Casimir inequalities for the spin-(2, ½, 1, ½, 3/2) Heisenberg Lieb ladder

Each cell n ∈ ℤ has spins aₙ, bₙ, cₙ, dₙ and fₙ of lengths 2, ½, 1, ½ and 3/2 (ħ = 1), and

H = Σₙ [2 (aₙ·dₙ + dₙ·aₙ₊₁ + cₙ·fₙ + fₙ·cₙ₊₁) + aₙ·bₙ + bₙ·cₙ].

Bound the ground-state energy per cell, e, in exact rationals by adding angular momenta.

Bounds and percentage ranges are rounded outwards (lower ends down, upper ends up), but a fraction's decimal after ≈ is rounded to the nearest. The gap and percentages come from the printed bounds.

Averaged over n, let x = ⟨aₙ·dₙ + dₙ·aₙ₊₁⟩/2, y = ⟨cₙ·fₙ + fₙ·cₙ₊₁⟩/2, z = ⟨aₙ·bₙ⟩ and u = ⟨bₙ·cₙ⟩, so that e = 4x + 4y + z + u. A block here is two groups of spins, with one coupling inside each and one between them. The pairs in a group of total length A add up to [A(A + 1) − Σs(s + 1)]/2, and groups of lengths A ≥ B have a scalar product in [−B(A + 1), AB]. A block's lowest level, averaged over its images under the lattice's symmetries, is a linear inequality on the means, and a linear program combines these.

Single bonds give x ≥ −3/2, y ≥ −5/2, z ≥ −3/2 and u ≥ −1, so e ≥ −6 − 10 − 3/2 − 1 = −37/2 = −18.5.

Blocks of three spins:
- d₁·(a₁ + a₂) ≥ −½×(4 + 1), so x ≥ −5/4 (the last optimum had −3/2).
- c₂·(f₁ + f₂) ≥ −1×(3 + 1), so y ≥ −2 (was −5/2).
- b₁·(a₁ + c₁) ≥ −½×(3 + 1), so z + u ≥ −2 (was −5/2).
Then e = 4x + 4y + (z + u) ≥ −5 − 8 − 2 = −15. An optimal point is x = −5/4, y = −2, z = −3/2, u = −1/2. Such blocks of four, five or six gain nothing in x, y, z and u alone.

All two-group blocks of up to six among seven consecutive spins (ordered a₁, b₁, c₁, d₁, f₁, a₂, …), with 21 unknowns, stay at −15.

From above, take products of blocks in which two groups at full length are coupled to their least total spin. The projection theorem gives the moments, and a bond between blocks has their product. Periods of 1 and 2 cells were searched.
- Single spins, repeated every cell: point a₁, c₁ up and b₁, d₁, f₁ down. Then x = −1, y = −3/2, z = −1 and u = −1/2, so e ≤ −23/2 = −11.5.
- Pairs: nothing lower was found.
- Up to five spins, repeated every two cells: couple a₁ + a₂ (spin 4) with d₁ to total spin 7/2, pointing up, so that, for example, ⟨a₁·d₁⟩ = −5/4, ⟨aᶻ₁⟩ = 35/18 and ⟨dᶻ₁⟩ = −7/18; couple f₁ + b₂ + f₂ (spin 7/2) with c₂ to total spin 5/2, pointing down, so that, for example, ⟨b₂·c₂⟩ = −9/14, ⟨f₁·c₂⟩ = −27/14, ⟨bᶻ₂⟩ = −45/98, ⟨fᶻ₁⟩ = −135/98 and ⟨cᶻ₂⟩ = 5/7; point c₁ up and b₁, d₂ down. Then x = (−2×5/4 − 2×35/36)/4 = −10/9, y = (−2×135/98 − 2×27/14)/4 = −81/49, z = (−35/36 − 25/28)/2 = −235/252 and u = (−1/2 − 9/14)/2 = −4/7, so e ≤ −22157/1764 ≈ −12.5607.

Numerically, weighted clusters of 8 spins certify e ≥ −14.777 (0.1 s for the best cluster tried), and a matrix-product state of bond dimension 32 certifies e ≤ −14.361 (2 s). The gap between the rational bounds −15 and −22157/1764 is 2.44, about 17% of |e| ≈ 14.361. By the numerical bounds, the rational lower bound's own error is 9 to 27% of that gap.

The matrix-product state has x = −1.2194, y = −1.9163, z = −1.3893 and u = −0.4294 (uncertified). Its excess over −15, which includes its own error, is the sum of each inequality's slack times its multiplier:

inequality | slack | multiplier | product
x ≥ −5/4 | 0.0306 | 4 | 0.1224
y ≥ −2 | 0.0837 | 4 | 0.3348
z + u ≥ −2 | 0.1813 | 1 | 0.1813

These products, from the rounded means, add up to 0.6385.